A ladder of bounds on the lowest ¹A₁, ³A₁ and ³B₂ levels of HeH₃³⁺ (centred triangle, R = 1.5 bohr)

Two electrons move in the continuum around fixed nuclei: He, H(2) and H(3) form an equilateral triangle, at a distance R from H(1) at its centre, where R = 1.5. In atomic units Ĥ = h₁ + h₂ + 1/r₁₂, with h = −∇²/2 − 1/r_H(1) − 2/r_He − 1/r_H(2) − 1/r_H(3). Energies omit the nuclear repulsion, 2·1/1.5 + 2/1.5 + 1/2.598 + 2·2/2.598 ≈ 4.591. The point group is C2v, with H(1) at (0, 0, −0.30), He at (0, 0, 1.20), H(2) at (0, 1.30, −1.05) and H(3) at (0, −1.30, −1.05). In each of the sectors ¹A₁ (totally symmetric), ³A₁ and ³B₂ (transforming like y), the levels are E₀ ≤ E₁ ≤ …, with each multiplet counted once. Enclose E₀.

Bounds are rounded outwards (lower ones and ρ down, upper ones up). Percentage gaps come from the printed numbers.

The simplest bound unites the centres. With the hydrogen-like g_A = −∇²/2 − 5/r_A, h = (1/5)g_H(1) + (2/5)g_He + (1/5)g_H(2) + (1/5)g_H(3), so dropping the repulsion and filling each g's shells gives at least −25 for singlets (1s²) and −15.625 for triplets (1s 2s). The states of h below −0.89 are counted by the eigenvalues above 1 of its Birman–Schwinger kernel. Expanding that in 1540 Sturmians, with a bound on the rest, shows that eigenvalue number 15 is at most 0.974, so there are only 14: 7×a₁ + 3×b₂ + 3×b₁ + a₂. Gaussian orbitals |i⟩ approximate those, and 3×a₁ + b₂ + 2×b₁ more allow for correlation. Bounds on their residuals prove h ≥ Σ eᵢ|i⟩⟨i| − 0.89(1 − P), where P projects on all 20. These are the main ones used below, with their radius about the centre of charge, their mean inverse distance from each kind of centre (which shows where they sit) and their e:

orbital | √⟨r²⟩ | ⟨1/r_H(1)⟩ | ⟨1/r_He⟩ | ⟨1/r_H(2)⟩ | e
1a₁ | 1.29 | 0.86 | 1.79 | 0.44 | −3.539
2a₁ | 1.44 | 1.11 | 0.86 | 0.70 | −2.681
1b₂ | 1.86 | 0.68 | 0.48 | 0.79 | −2.107
3a₁ | 2.2 | 0.79 | 0.54 | 0.61 | −1.660
2b₂ | 2.3 | 0.50 | 0.60 | 0.51 | −1.467
4a₁ | 2.5 | 0.48 | 0.58 | 0.42 | −1.420
5a₁ | 2.8 | 0.46 | 0.48 | 0.43 | −1.243
3b₂ | 3.7 | 0.38 | 0.32 | 0.36 | −1.035

¹A₁ has 10·11/2 (a₁⊗a₁) + 4·5/2 (b₂⊗b₂) + 5·6/2 (b₁⊗b₁) + 1·2/2 (a₂⊗a₂) = 81 configurations. ³A₁ has 10·9/2 (a₁⊗a₁) + 4·3/2 (b₂⊗b₂) + 5·4/2 (b₁⊗b₁) = 61 configurations. ³B₂ has 10·4 (a₁⊗b₂) + 5·1 (b₁⊗a₂) = 45 configurations. Without repulsion a configuration has its bare energy, the sum of its e. A state with an electron outside P is only known to lie above −3.539 − 0.89 = −4.429, a ceiling on every bound from these orbitals. Bazley's projection restores part of the repulsion: by Cauchy–Schwarz, 1/r₁₂ is at least the operator that is (Q r₁₂ Q)⁻¹ on a set Q of configurations and 0 elsewhere, so that replacement lowers every level.

Alone in Q, a configuration is lifted by 1/⟨r₁₂⟩, which is less than its true ⟨1/r₁₂⟩, while the others stay at their bare energies. The lowest few are:

sector | configuration | bare | ⟨r₁₂⟩ | bare + 1/⟨r₁₂⟩ | ⟨1/r₁₂⟩
¹A₁ | (1a₁)² | −3.539 − 3.539 = −7.078 | 1.222 | −6.26 | 1.12
¹A₁ | 1a₁ 2a₁ | −3.539 − 2.681 = −6.220 | 1.656 | −5.62 | 0.876
¹A₁ | (2a₁)² | −2.681 − 2.681 = −5.362 | 1.808 | −4.81 | 0.753
¹A₁ | 1a₁ 3a₁ | −3.539 − 1.660 = −5.199 | 2.455 | −4.79 | 0.604
³A₁ | 1a₁ 2a₁ | −3.539 − 2.681 = −6.220 | 2.111 | −5.75 | 0.540
³A₁ | 1a₁ 3a₁ | −3.539 − 1.660 = −5.199 | 2.558 | −4.81 | 0.479
³A₁ | 1a₁ 4a₁ | −3.539 − 1.420 = −4.959 | 2.596 | −4.57 | 0.449
³A₁ | 1a₁ 5a₁ | −3.539 − 1.243 = −4.782 | 2.736 | −4.42 | 0.426
³B₂ | 1a₁ 1b₂ | −3.539 − 2.107 = −5.646 | 2.380 | −5.23 | 0.478
³B₂ | 1a₁ 2b₂ | −3.539 − 1.467 = −5.006 | 2.325 | −4.58 | 0.518
³B₂ | 2a₁ 1b₂ | −2.681 − 2.107 = −4.788 | 2.341 | −4.36 | 0.490
³B₂ | 1a₁ 3b₂ | −3.539 − 1.035 = −4.574 | 3.751 | −4.31 | 0.318

With Q made of all configurations of the lowest orbitals (13 s in all), each sector's first two levels are bounded as follows:

orbitals | size of Q in ¹A₁ | E₀ ≥ | E₁ ≥ | size of Q in ³A₁ | E₀ ≥ | E₁ ≥ | size of Q in ³B₂ | E₀ ≥ | E₁ ≥
1 | 1 | −6.260 | −6.220 | 0 | −6.220 | −5.199 | 0 | −5.646 | −5.006
2 | 3 | −6.247 | −5.543 | 1 | −5.747 | −5.199 | 0 | −5.646 | −5.006
3 | 4 | −6.245 | −5.540 | 1 | −5.747 | −5.199 | 2 | −5.226 | −5.006
4 | 5 | −6.242 | −5.540 | 1 | −5.747 | −5.199 | 2 | −5.226 | −5.006
6 | 10 | −6.230 | −5.523 | 4 | −5.729 | −4.959 | 6 | −5.215 | −4.574
9 | 21 | −6.219 | −5.505 | 12 | −5.725 | −4.787 | 10 | −5.214 | −4.574
14 | 41 | −6.215 | −5.499 | 27 | −5.722 | −4.777 | 24 | −5.206 | −4.560
17 | 57 | −6.198 | −5.481 | 40 | −5.720 | −4.776 | 36 | −5.203 | −4.546
20 | 81 | −6.178 | −5.465 | 61 | −5.711 | −4.759 | 45 | −5.202 | −4.545

For a normalized ψ of K symmetrized correlated Gaussians, λ = ⟨Ĥ⟩ is an upper bound and r = (Ĥ − λ)ψ is the residual. If λ < ρ ≤ E₁, then (Ĥ − E₀)(Ĥ − ρ) ≥ 0, which gives Temple's E₀ ≥ λ − ‖r‖²/(ρ − λ). Even with half its kinetic energy, h is certified to stay above −6.1. So with T the electrons' kinetic energy and any s > 0, Ĥ + c ≥ (T + s)/2 for c = 12.2 + s/2. Dividing the product by Ĥ + c discounts the residual's short wavelengths, and gives the weighted bound E₀ ≥ λ − μ(ρ + c)/(ρ − λ) for a certified μ ≥ 2⟨r|(T + s)⁻¹|r⟩. Both norms are rounded up far enough to cover the rounding of λ.

¹A₁ has ρ = −5.465, s = 2 and c = 13.2:

K | λ | ‖r‖² | μ | Temple's bound | weighted bound | seconds
4 | −6.043 | 4.79 | 0.154 | −14.34 | −8.104 | 0.1
8 | −6.099 | 2.72 | 0.0636 | −10.39 | −6.875 | 0.3
16 | −6.123 | 1.92 | 0.0146 | −9.05 | −6.295 | 0.7
32 | −6.1286 | 1.03 | 0.00293 | −7.69 | −6.1628 | 2.0
64 | −6.12972 | 0.402 | 0.000371 | −6.735 | −6.13404 | 6.7
128 | −6.129852 | 0.158 | 3.69×10⁻⁵ | −6.368 | −6.130282 | 20
256 | −6.1298640 | 0.0611 | 4.32×10⁻⁶ | −6.2218 | −6.1299143 | 67

In the last row ρ − λ = 0.6648640, so the weighted bound subtracts 4.32×10⁻⁶·7.735/0.6648640 ≤ 0.0000503.

³A₁ has ρ = −4.759, s = 2 and c = 13.2:

K | λ | ‖r‖² | μ | Temple's bound | weighted bound | seconds
4 | −5.632 | 3.98 | 0.113 | −10.20 | −6.725 | 0.1
8 | −5.677 | 2.67 | 0.0443 | −8.59 | −6.085 | 0.3
16 | −5.694 | 1.69 | 0.0120 | −7.51 | −5.803 | 0.7
32 | −5.6993 | 0.885 | 0.00224 | −6.641 | −5.7195 | 1.8
64 | −5.70014 | 0.375 | 0.000299 | −6.099 | −5.70283 | 4.5
128 | −5.700242 | 0.138 | 3.45×10⁻⁵ | −5.847 | −5.700552 | 16
256 | −5.7002540 | 0.0553 | 4.46×10⁻⁶ | −5.7591 | −5.7002940 | 60

In the last row ρ − λ = 0.9412540, so the weighted bound subtracts 4.46×10⁻⁶·8.441/0.9412540 ≤ 0.0000400.

³B₂ has ρ = −4.545, s = 2 and c = 13.2:

K | λ | ‖r‖² | μ | Temple's bound | weighted bound | seconds
4 | −5.119 | 3.57 | 0.108 | −11.34 | −6.748 | 0.1
8 | −5.165 | 2.76 | 0.0467 | −9.62 | −5.817 | 0.3
16 | −5.183 | 1.39 | 0.0116 | −7.37 | −5.341 | 0.7
32 | −5.1874 | 0.844 | 0.00220 | −6.51 | −5.2171 | 1.8
64 | −5.18826 | 0.326 | 0.000341 | −5.696 | −5.19285 | 4.9
128 | −5.188384 | 0.146 | 4.13×10⁻⁵ | −5.416 | −5.188940 | 16
256 | −5.1883981 | 0.0748 | 5.79×10⁻⁶ | −5.305 | −5.1884760 | 62

In the last row ρ − λ = 0.6433981, so the weighted bound subtracts 5.79×10⁻⁶·8.655/0.6433981 ≤ 0.0000779.

Here are the lower bounds together. In brackets is each one's gap to the best upper bound, relative to the ionization energy (the ion's ground energy, from a separate trial function, less this level's upper bound: −3.538 + 6.129 = 2.591 for ¹A₁, −3.538 + 5.700 = 2.162 for ³A₁, −3.538 + 5.188 = 1.650 for ³B₂).

method | ¹A₁ | ³A₁ | ³B₂
united centres | −25 (728%) | −15.625 (459%) | −15.625 (633%)
bare | −7.078 (37%) | −6.220 (24%) | −5.646 (28%)
Bazley, one configuration | −6.260 (5.0%) | −5.747 (2.2%) | −5.226 (2.3%)
Bazley, 20 orbitals | −6.178 (1.9%) | −5.711 (0.50%) | −5.202 (0.82%)
Temple | −6.2218 (3.5%) | −5.7591 (2.7%) | −5.305 (7.1%)
weighted | −6.1299143 (0.0019%) | −5.7002940 (0.0019%) | −5.1884760 (0.0047%)
E₀ ∈ | [−6.1299143, −6.1298640] | [−5.7002940, −5.7002540] | [−5.1884760, −5.1883981]

³A₁ − ¹A₁ is in [0.4295700, 0.4296603], and the first row whose bound on ³A₁ proves that order is "Bazley, one configuration". ³B₂ − ¹A₁ is in [0.9413880, 0.9415162], and the first row whose bound on ³B₂ proves that order is "bare". Adding at least 4.591 for the centres puts ¹A₁ above −1.539, at least 1.308 above separated ground-state He + H⁺ + H⁺ + H⁺ (at most −(2 − 5/16)² ≤ −2.847, by a screened 1s² trial function). Adding at least 4.591 for the centres puts ³A₁ above −1.110, at least 1.390 above separated ground-state He⁺ + H + H⁺ + H⁺ (−2 − 1/2 = −2.5). The lowest triplet is ³A₁, as the same methods give ³B₂ ≥ −5.1884760, ³B₁ ≥ −4.825 and at least −4.429 in every other sector. The last trial functions have these means, which are not bounds (Σ runs over the electrons, and equivalent centres are averaged):

state | kinetic energy | r₁₂ | 1/r₁₂ | Σ1/r_H(1) | Σ1/r_He | Σ1/r_H(2)
¹A₁ | 2.718 | 1.65 | 0.788 | 1.881 | 2.875 | 1.002
³A₁ | 3.120 | 2.28 | 0.496 | 1.854 | 2.570 | 1.162
³B₂ | 2.830 | 2.58 | 0.434 | 1.464 | 2.248 | 1.246